Grand potential of free fermions on the stacked square–octagon lattice with two types of bond at T = 1/2

The infinite stacked square–octagon lattice has sites A, B, C and D in each cell (r₁,r₂,r₃). With a bare letter meaning cell 0, the bonds of type 1 are the translates of A–B, A–C, A–D(0,−1,0), B–C(−1,0,0), B–D and C–D; those of type 2 are the translates of A–A(0,0,1), B–B(0,0,1), C–C(0,0,1) and D–D(0,0,1). Spinless fermions hop with the one-particle matrix h, whose elements are −2 on type 1 and −1 on type 2, with site energies 1 on A and −1 on B, C, D measured from the chemical potential. With Boltzmann's constant 1, bound W = −1/4 − T ln 2 − Ω, where Ω is the grand potential per site.

Bounds are rounded outwards (lower ones down, upper ones up), and the gaps between them come from the printed numbers.

Over h's eigenvalues ε, Ω = ⟨ε⟩/2 − T⟨ln 2cosh(ε/2T)⟩. So W is the mean of g(x) = (1/2) ln cosh(√x) over the spectrum of x = h². As a sum of T ln(1 + x/ν²) over Matsubara frequencies ν, g has derivatives of alternating sign. The largest absolute row sum of h is 9, so x ≤ 81.

Summing the squares in a row of hᵏ gives the diagonal of h²ᵏ.
At A, h²: 3×2² + 3×1² = 15; h⁴: 15² + 8² + 10×4² + 2×2² + 2×1² = 459; h⁶: 2×62² + 54² + 2×42² + 2×24² + 19² + 2×16² + 8×12² + 7×8² + 6×6² + 4×4² + 2×3² + 2×1² = 18057; h⁸: 459² + 336² + 4×224² + 2×192² + 4×184² + 2×82² + 6×64² + 4×48² + 22×32² + 8×24² + 16×16² + 6×8² + 2×4² + 2×1² = 812323.
At B and C, h²: 3×2² + 3×1² = 15; h⁴: 15² + 8² + 12×4² + 2×2² + 2×1² = 491; h⁶: 66² + 62² + 58² + 2×42² + 35² + 2×24² + 3×16² + 13×12² + 6×8² + 6×6² + 3×4² + 2×3² + 2×1² = 20777.
At D, h²: 3×2² + 3×1² = 15; h⁴: 15² + 8² + 12×4² + 2×2² + 2×1² = 491; h⁶: 2×66² + 54² + 2×42² + 35² + 2×24² + 2×16² + 14×12² + 7×8² + 6×6² + 2×4² + 2×3² + 2×1² = 20777; h⁸: 491² + 336² + 4×240² + 4×200² + 2×192² + 2×184² + 2×128² + 2×82² + 4×64² + 6×48² + 26×32² + 12×24² + 12×16² + 6×8² + 2×4² + 2×1² = 999267.

For k = 0, 1, …, the moments mₖ = ⟨xᵏ⟩ begin 1, 15, 483, 20097, 953043, 48998845, 2665566381, 151310503247. The means of (81 − x)xᵏ begin 66, 732, 19026, 674814, 28197638, 1303340064.

A Gauss, Radau or Lobatto rule replaces the spectrum by a few weighted nodes with the same moments up to order K, fixing none, one or both ends of x's range as nodes. The others are the roots of a polynomial that is orthogonal under the weight which vanishes at those ends. The rule integrates a Hermite interpolant of g, whose remainder has one sign, so rules with a node at 0 give lower bounds and the others upper bounds.
K = 1: Lobatto gives (22/27) g(0) + (5/27) g(81), so W ≥ 0.769.
   Gauss gives g(15), so W ≤ 1.591.
K = 2: Radau gives (86/161) g(0) + (75/161) g(161/5), so W ≥ 1.160.
   Radau gives (726/769) g(122/11) + (43/769) g(81) ≈ 1.2455 + 0.2322, so W ≤ 1.478.
K = 3: Lobatto gives 0.4671 g(0) + 0.51197 g(3171/122) + 0.02090 g(81) ≈ 0 + 1.1276 + 0.0868, so W ≥ 1.214.
   Gauss, from the roots of 43x² − 2142x + 11361, gives 0.7625 g(6.035) + 0.23752 g(43.779) ≈ 0.6751 + 0.7035, so W ≤ 1.379.
K = 4: Radau, from the roots of 541x² − 36419x + 447860, gives 0.3637 g(0) + 0.5018756 g(16.19218) + 0.134444 g(51.1257) ≈ 0 + 0.83590 + 0.43406, so W ≥ 1.269.
   Radau, from the roots of 19997x² − 850297x + 3665977, gives 0.702391 g(4.86893) + 0.28897 g(37.652) + 0.008638 g(81) ≈ 0.53574 + 0.78643 + 0.03588, so W ≤ 1.359.
K = 5: Lobatto, from the roots of x² − 59.11x + 614.6, gives 0.32779 g(0) + 0.49170 g(13.46) + 0.17656 g(45.65) + 0.0039505 g(81) ≈ 0 + 0.732 + 0.535 + 0.016, so W ≥ 1.283.
   Gauss, from the roots of 244317x³ − 20989589x² + 428543304x − 1200216822, gives 0.59504 g(3.320) + 0.32563 g(26.28) + 0.079327 g(56.31) ≈ 0.344 + 0.722 + 0.270, so W ≤ 1.336.

Gaps are relative to the last row's midpoint, W ≈ 1.31, and some odd K are skipped.
K | W ≥ | W ≤ | gap/W
6 | 1.296 | 1.329 | 2.5%
7 | 1.301 | 1.321 | 1.5%
8 | 1.305 | 1.318 | 0.99%
10 | 1.3091 | 1.3139 | 0.37%
12 | 1.3104 | 1.3124 | 0.15%
14 | 1.31094 | 1.31179 | 0.065%
These rules and 14 exact moments took 0.6 s. The high-temperature series begins 15/4 − 161/8 + 2233/10 − 771511/240 ≈ −3008, with growing terms. Over a range of T, K = 8 gives:
T | W ≥ | W ≤
2 | 0.742220 | 0.742225
1 | 1.06776 | 1.06853
1/2 | 1.305 | 1.318
1/4 | 1.438 | 1.477
1/8 | 1.505 | 1.563

Now reverse the hopping's sign on the B–C(−1,0,0) and B–D bonds.
At A, h²: 3×2² + 3×1² = 15; h⁴: 15² + 10×4² + 2×2² + 2×1² = 395; h⁶: 54² + 2×46² + 2×42² + 19² + 8×12² + 6×8² + 6×6² + 4×4² + 2×3² + 2×1² = 12873.
At B and C, h²: 3×2² + 3×1² = 15; h⁴: 15² + 12×4² + 2×2² + 2×1² = 427; h⁶: 58² + 50² + 46² + 2×42² + 35² + 13×12² + 7×8² + 6×6² + 3×4² + 2×3² + 2×1² = 15337.
At D, h²: 3×2² + 3×1² = 15; h⁴: 15² + 12×4² + 2×2² + 2×1² = 427; h⁶: 54² + 2×50² + 2×42² + 35² + 14×12² + 6×8² + 6×6² + 2×4² + 2×3² + 2×1² = 15337.
The moments become 1, 15, 419, 14721, 581971, 24659645, …, first differing at m₂. With the same K for both models, it takes K = 5 to prove that this lowers Ω, by W ≥ 1.343 against the old bound, W ≤ 1.336.